Casimir inequalities for a spin-1 Heisenberg strip with one site, one square and five heptagons per cell

Each site n ∈ ℤ has a spin Sₙ of length 1 (ħ = 1), and

H = Σₙ [Sₙ·Sₙ₊₃ + Sₙ·Sₙ₊₄].

Bound the ground-state energy per site, e, in exact rationals by adding angular momenta.

Bounds are rounded outwards (lower ones down, upper ones up), but a fraction's decimal after ≈ is rounded to the nearest. The gap and percentages come from the printed bounds, and the one after “at most” is rounded up.

Averaged over n, let x = ⟨Sₙ·Sₙ₊₃⟩ and y = ⟨Sₙ·Sₙ₊₄⟩, so that e = x + y. A block here is two groups of spins, with one coupling inside each and one between them. The pairs in a group of total length A add up to [A(A + 1) − Σs(s + 1)]/2, and groups of lengths A ≥ B have a scalar product in [−B(A + 1), AB]. A block's lowest level is a linear inequality on the means, and a linear program combines these.

Single bonds give x ≥ −2 and y ≥ −2, so e ≥ −2 − 2 = −4.

Blocks of three spins:
- S₅·(S₁ + S₂) ≥ −1×(2 + 1), so x + y ≥ −3 (the last optimum had −4).
Then e = (x + y) ≥ −3. An optimal point is x = −3/2, y = −3/2.

Blocks of four spins:
- S₅·(S₁ + S₂ + S₈) ≥ −1×(3 + 1), so 2x + y ≥ −4 (was −9/2).
- S₅·(S₁ + S₂ + S₉) ≥ −1×(3 + 1), so x + 2y ≥ −4 (was −9/2).
Then e = (1/3)(2x + y) + (1/3)(x + 2y) ≥ −4/3 − 4/3 = −8/3 ≈ −2.6667. An optimal point is x = −4/3, y = −4/3.

Blocks of five spins:
- S₅·(S₁ + S₂ + S₈ + S₉) ≥ −1×(4 + 1), so x + y ≥ −5/2 (was −8/3).
Then e = (x + y) ≥ −5/2 = −2.5. An optimal point is x = −3/2, y = −1. Such blocks of six gain nothing in x and y alone.

Bring in the uncoupled p = ⟨Sₙ·Sₙ₊₁⟩, q = ⟨Sₙ·Sₙ₊₆⟩, r = ⟨Sₙ·Sₙ₊₇⟩ and t = ⟨Sₙ·Sₙ₊₈⟩, which must cancel in the end:
- With S₁ + S₂ + S₈ + S₉ of length 0, 1, 2, 3 or 4, 4 S₅·(S₁ + S₂ + S₈ + S₉) + S₁·S₂ + S₁·S₈ + S₁·S₉ + S₂·S₈ + S₂·S₉ + S₈·S₉ is at least −4, −11, −13, −14 or −14, so 8x + 8y + 2p + q + 2r + t ≥ −14.
- With S₁ + S₃ + S₄ + S₈ of length 0, 1, 2, 3 or 4, −(S₂ + S₉)·(S₁ + S₃ + S₄ + S₈) + S₁·S₃ + S₁·S₄ + S₁·S₈ + S₃·S₄ + S₃·S₈ + S₄·S₈ is at least −4, −5, −5, −4 or −2, so x + y − 2p − 2q + r − t ≥ −5.
- With S₁ + S₉ and S₂ + S₈ of lengths (0, 0), (0, 1), (0, 2), (1, 0), (1, 1), (1, 2), (2, 0), (2, 1) or (2, 2), −3 (S₁ + S₉)·(S₂ + S₈) + S₁·S₉ + 3 S₂·S₈ is at least −8, −5, 1, −7, −7, −4, −5, −8 or −8, so −6p + 3q − 6r + t ≥ −8.
- With S₁ + S₂ of length 0, 1 or 2, −2 S₉·(S₁ + S₂) + S₁·S₂ is at least 0 − 2 = −2, −2 − 1 = −3 or −4 + 1 = −3, so p − 2r − 2t ≥ −3.
- S₁·S₈ ≤ 1×1, so r ≤ 1.
Then e = (37/322)(8x + 8y + 2p + q + 2r + t) + (13/161)(x + y − 2p − 2q + r − t) + (5/322)(−6p + 3q − 6r + t) + (4/161)(p − 2r − 2t) − (27/161)r ≥ −37/23 − 65/161 − 20/161 − 12/161 − 27/161 = −383/161 ≈ −2.3789. An optimal point is x = −146/161, y = −237/161, p = 125/161, q = 95/161, r = 1, t = 143/161.

All two-group blocks of up to six among nine consecutive spins, with 8 unknowns, give e ≥ −241/102 ≈ −2.3627 from 7 inequalities, a separate certificate that is not printed. The uncoupled p, q, r and t were picked with hindsight, by trying subsets of the means in this program's certificate.

From above, take products of blocks in which two groups at full length are coupled to their least total spin. The projection theorem gives the moments, and a bond between blocks has their product. Periods of 1, 2, 3, 4 and 6 sites were searched.
- Single spins, repeated every six sites: point S₁, S₅, S₆ up and S₂, S₃, S₄ down. Then x = −1 and y = (2×1 − 4×1)/6 = −1/3, so e ≤ −4/3 ≈ −1.3333.
- Pairs: nothing lower was found.
- Up to four spins, repeated every six sites: couple S₄ + S₅ (spin 2) with S₁ to total spin 1, pointing up, so that, for example, ⟨S₁·S₄⟩ = −3/2, ⟨Sᶻ₄⟩ = 3/4 and ⟨Sᶻ₁⟩ = −1/2; likewise S₂ + S₃ with S₆, pointing down. Then x = (−2×3/2 − 2×9/16 − 2×3/8)/6 = −13/16 and y = (−2×3/2 + 2×3/8 − 2×9/16)/6 = −9/16, so e ≤ −11/8 = −1.375.

Numerically, weighted clusters of 8 spins certify e ≥ −2.559 (0.2 s), and a matrix-product state of bond dimension 32 certifies e ≤ −2.119 (1 s). The gap between the rational bounds −241/102 (from all two-group blocks) and −11/8 is 0.988, about 47% of |e| ≈ 2.119. By the numerical bounds, the rational lower bound's own error is at most 25% of that gap.

The matrix-product state has x = −1.0468, y = −1.0730, p = 0.6097, q = 0.4646, r = 0.8530 and t = 0.5999 (uncertified). Its excess over −383/161, which includes its own error, is the sum of each inequality's slack times its multiplier:

inequality | slack | multiplier | product
8x + 8y + 2p + q + 2r + t ≥ −14 | 1.0315 | 37/322 | 0.1185
x + y − 2p − 2q + r − t ≥ −5 | 0.9847 | 13/161 | 0.0795
−6p + 3q − 6r + t ≥ −8 | 1.2175 | 5/322 | 0.0189
p − 2r − 2t ≥ −3 | 0.7039 | 4/161 | 0.0175
r ≤ 1 | 0.1470 | 27/161 | 0.0247

These products, from the rounded means, add up to 0.2591.

With coupling J on the y bonds, e = x + Jy. Keep to coupled pairs. Other blocks then matter too:
- S₄·(S₁ + S₇) ≥ −1×(2 + 1), so x ≥ −3/2.
- S₅·(S₁ + S₉) ≥ −1×(2 + 1), so y ≥ −3/2.

J | optimal x, y | e ≥
0 to 1 | −3/2, −1 | −3/2 − J
1 to 4 | −1, −3/2 | −1 − (3/2)J